Elementary eigenfunctions of NaB¹⁵⁺ at E = −2

An electron in ℝ³ has H = −½Δ − 11/r_A − 5/r_B in atomic units, with A and B fixed R apart. In ξ = (r_A+r_B)/R and η = (r_B−r_A)/R, some eigenfunctions are an exponential times a polynomial. At which distances does that happen for axial angular momentum 1 and energy −2? Which levels are these, and what bounds follow at other R?

Bounds are rounded outwards (lower ones down, upper ones up). Slacks come from the printed bounds.

Put p = R and ψ = (x+iy)f(ξ)g(η), with AB along z. Then 2r_Ar_B(H + 2) acts on fg as X + Y, where
X = −(ξ²−1)∂² − 4ξ∂ + p²(ξ²−1) − 16pξ and Y = −(1−η²)∂² + 4η∂ + p²(1−η²) − 6pη,
the last coefficients being R times the charges' sum 16 and difference 6. A solution needs Xf = αf and Yg = −αg. With s = ξ − 1, X acts as follows on the powers of s that multiply e^(−ps):
1 → −12p − 12ps,
s → −4 + (−8p − 4)s − 10ps²,
s² → −12s + (−4p − 10)s² − 8ps³,
s³ → −24s² − 18s³ − 6ps⁴,
s⁴ → −40s³ + (4p − 28)s⁴ − 4ps⁵,
s⁵ → −60s⁴ + (8p − 40)s⁵ − 2ps⁶,
s⁶ → −84s⁵ + (12p − 54)s⁶.
So it keeps polynomials of degree 6. In w = −η − 1, −Y has the same form, and keeps those of degree 1:
1 → −2p − 2pw,
w → −4 + (2p − 4)w.

The leading minors of α minus the first tridiagonal matrix begin
α + 12p,
α² + 20pα + 4α + 96p²,
α³ + 24pα² + 14α² + 176p²α + 96pα + 40α + 384p³ − 480p²,
α⁴ + 24pα³ + 32α³ + 176p²α² + 336pα² + 292α² + 384p³α − 1152p²α + 960pα + 720α − 11520p³ − 8640p².
The leading minors of α minus the second tridiagonal matrix are
α + 2p,
α² + 4α − 4p².
Eliminating α, the two determinants share a root, for p ≠ 0, exactly when 3969p¹⁰ − 1429857p⁸ + 138884779p⁶ − 2052176643p⁴ + 7309350576p² − 1778293440 = 0. That has 5 positive roots. The zeros of f on ξ > 1 and of g on |η| < 1 then say which level it is, by Sturm's theorem, and it is named after its united-atom limit.

p ≈ 0.5121, R₀ in [0.51211, 0.51212], α ≈ −4.25: f ≈ (ξ+0.48)(ξ−2.58)(ξ−5.05)(ξ−8.46)(ξ−13.12)(ξ−19.85)e^(−pξ) has 5 nodes and g ≈ (η−0.24)e^(pη) has one node, so this is 8dπ.
p ≈ 2.232, R₀ in [2.2324, 2.2325], α ≈ 2.89: f ≈ (ξ+0.78)(ξ−1.20)(ξ−1.65)(ξ−2.37)(ξ−3.39)(ξ−4.91)e^(−pξ) has 5 nodes and g ≈ (η+1.54)e^(pη) has no node, so this is 7pπ.
p ≈ 3.433, R₀ in [3.4331, 3.4332], α ≈ −9.15: f ≈ (ξ+0.89)(ξ+0.59)(ξ−1.17)(ξ−1.55)(ξ−2.17)(ξ−3.12)e^(−pξ) has 4 nodes and g ≈ (η−0.75)e^(pη) has one node, so this is 7dπ.
p ≈ 12.35, R₀ in [12.346, 12.347], α ≈ 22.77: f ≈ (ξ+0.96)(ξ+0.84)(ξ−1.03)(ξ−1.12)(ξ−1.26)(ξ−1.49)e^(−pξ) has 4 nodes and g ≈ (η+1.08)e^(pη) has no node, so this is 6pπ.
p ≈ 13.81, R₀ in [13.812, 13.813], α ≈ −29.70: f ≈ (ξ+0.97)(ξ+0.90)(ξ+0.76)(ξ−1.04)(ξ−1.14)(ξ−1.32)e^(−pξ) has 3 nodes and g ≈ (η−0.93)e^(pη) has one node, so this is 6dπ.

By the virial theorem the product RE falls along a level as R grows. So (−2)R₀/R is a lower bound at every R < R₀, and an upper bound at every R > R₀. Here it is beside enclosures from long Laguerre and Legendre series with proved tails, the slack being its distance from their nearer end:
level | R | bound | enclosure | slack/(−E)
8dπ | 0.5 | E ≥ −2.049 | [−2.002, −2.001] | 2.3%
8dπ | 0.55 | E ≤ −1.862 | [−1.996, −1.995] | 6.7%
7pπ | 2.1 | E ≥ −2.127 | [−2.019, −2.018] | 5.3%
7pπ | 2.4 | E ≤ −1.860 | [−1.978, −1.977] | 5.9%
7dπ | 3.2 | E ≥ −2.146 | [−2.030, −2.029] | 5.7%
7dπ | 3.5 | E ≤ −1.961 | [−1.992, −1.991] | 1.5%
6pπ | 12 | E ≥ −2.058 | [−2.008, −2.007] | 2.5%
6pπ | 13 | E ≤ −1.899 | [−1.988, −1.987] | 4.4%
6dπ | 13 | E ≥ −2.126 | [−2.018, −2.017] | 5.4%
6dπ | 15 | E ≤ −1.841 | [−1.978, −1.977] | 6.9%